Bounds on the charge gap of borepin in the Pariser–Parr–Pople model

The molecule is C₆H₇B, with the SMILES B1C=CC=CC=C1. Its seven heavy atoms, numbered in that order, have one π orbital each, and the seven bonds are 1–2–…–7 and 1–7. The Hamiltonian is H = −t Σ hᵢⱼ + Σ εᵢnᵢ + U Σ nᵢ↑nᵢ↓ + Σ Vᵢⱼ(nᵢ − zᵢ)(nⱼ − zⱼ), where hᵢⱼ = Σσ (c†ᵢσ cⱼσ + h.c.) hops along a bond. Here t = 2.4 eV and U = 11.13 eV. The site energy εᵢ is 9 eV on boron 1, and 0 elsewhere. The core charge zᵢ is 0 on atom 1, and 1 elsewhere. The geometry is idealized as flat, with bonds of 1.4 Å and regular rings. The last sum has each pair of atoms once. At r Å apart, Vᵢⱼ is the Mataga–Nishimoto form U/(1 + Ur/14.4) rounded to 0.01 eV, which at the shortest distances gives 5.35 eV at 1.40 Å, 3.77 eV at 2.523 Å and 3.24 eV at 3.15 Å.

E(N) is the lowest energy of this finite lattice model with N π electrons and any spin. We bound Δ = E(7) + E(5) − 2E(6), the model's ionization energy less its electron affinity.

Bounds are rounded outwards (lower ones down, upper ones up). Differences and percentages come from the printed numbers.

The Hückel levels are −4.4369, −2.9928, −1.6766, 1.0681, 2.5145, 4.3247 and 10.1990 eV, so six free electrons close a shell below a gap of 2.7447 eV. Atom by atom, the frontier orbitals are (0.23, 0.52, 0.13, −0.43, −0.43, 0.13, 0.52) at −1.6766 eV and (0, 0.52, −0.23, −0.42, 0.42, 0.23, −0.52) at 1.0681 eV. The interaction alone is least for occupations such as 1011110, 2011110 and 1111111, with 5, 6 and 7 electrons.

energy | N = 5 | N = 6 | N = 7 | second difference
free electrons | −16.5360 | −18.2126 | −17.1445 | 2.7447
least interaction energy | −6.93 | −6.5 | 0 | 6.07
best determinant found (upper bounds) | −12.138 | −11.085 | −2.665 | 7.367
Lanczos vector (upper bounds) | −13.241 | −12.657 | −4.084 | 7.989

The Lanczos vectors have spins 1/2, 0 and 1/2. To prove Δ > 0, lower bounds on E(5) and E(7) must add up to more than 2×(−12.657) = −25.314 eV. For each N we minimize ⟨H⟩ over moments for which ⟨A†B⟩ is a positive semidefinite matrix and ⟨A†(Σnᵢ − N)⟩ = 0, averaging over the symmetry (2↔7, 3↔6, 4↔5), and verify the dual solution in interval arithmetic. For N = 5 and 7 every multiplet has a member with total Sᶻ = ½, so that is fixed too. Rung 0 draws A and B from 1, cᵢσ, nᵢ, nᵢ↑nᵢ↓, cᵢ↑cᵢ↓ and the spins Sᵢ, and each later rung adds a family, all together with adjoints, spin-rotated images and i ↔ j.

rung | added | most moments | seconds | E(5) ≥ | E(6) ≥ | E(7) ≥ | Δ ≥ | Δ ≤
0 | – | 159 | 0.3 | −18.280 | −19.570 | −11.503 | −4.469 | 21.815
1 | nᵢ↓cᵢ↑ on the 7 atoms | 225 | 0.4 | −15.584 | −14.790 | −6.646 | 3.084 | 12.255
2 | c†c and cc on all 21 pairs (the D, Q and G conditions) | 1089 | 15 | −13.445 | −12.911 | −4.493 | 7.376 | 8.497
3 | Sᶻᵢcⱼ↑ + S⁻ᵢcⱼ↓ on the 7 bonds | 1241 | 17 | −13.442 | −12.903 | −4.475 | 7.397 | 8.481
4 | nᵢcⱼ↑ on the 7 bonds | 1526 | 20 | −13.429 | −12.896 | −4.452 | 7.433 | 8.467
5 | c†ⱼ↓cᵢ↑cᵢ↓ on the 7 bonds | 1916 | 28 | −13.387 | −12.842 | −4.393 | 7.534 | 8.359
6 | Sᶻᵢcₖ↑ + S⁻ᵢcₖ↓ on the 7 pairs i, k two bonds apart | 2425 | 44 | −13.369 | −12.817 | −4.354 | 7.591 | 8.309

Rung 1 is the first to prove Δ > 0. By the last, six electrons are favoured over both 5 and 7 for every chemical potential between −12.657 + 13.369 = 0.712 and −4.354 + 12.657 = 8.303 eV. From rung 1 on, the interaction provably widens the free gap of 2.7447 eV. Rung 2 shows that the determinants' 7.367 eV is too low. The last brackets on the three energies are 0.128, 0.160 and 0.270 eV wide, which makes that on Δ 0.718 eV wide, or 9.0% of the trial states' |Δ|.

Rung 6 gives these bounds when it is told less about the sector.

rung 6 with | E(5) ≥ | E(6) ≥ | E(7) ≥ | Δ ≥ | Δ ≤
no condition on Sᶻ | −13.462 | −12.817 | −4.469 | 7.383 | 8.309
only ⟨Σnᵢ⟩ = N | −13.463 | −12.817 | −4.471 | 7.380 | 8.309

These are some of the last rung's uncertified moments, with the symmetry-averaged trial states' in brackets.

moment | N = 5 | N = 6 | N = 7
⟨n₁⟩ | 0.276 (0.269) | 0.440 (0.429) | 0.644 (0.608)
⟨n₂⟩ | 0.720 (0.721) | 0.890 (0.893) | 1.063 (1.099)
⟨n₃⟩ | 0.861 (0.870) | 0.934 (0.934) | 1.032 (0.999)
⟨n₄⟩ | 0.781 (0.774) | 0.956 (0.958) | 1.084 (1.098)
Σ⟨nᵢ↑nᵢ↓⟩ | 0.485 (0.519) | 0.790 (0.826) | 1.118 (1.196)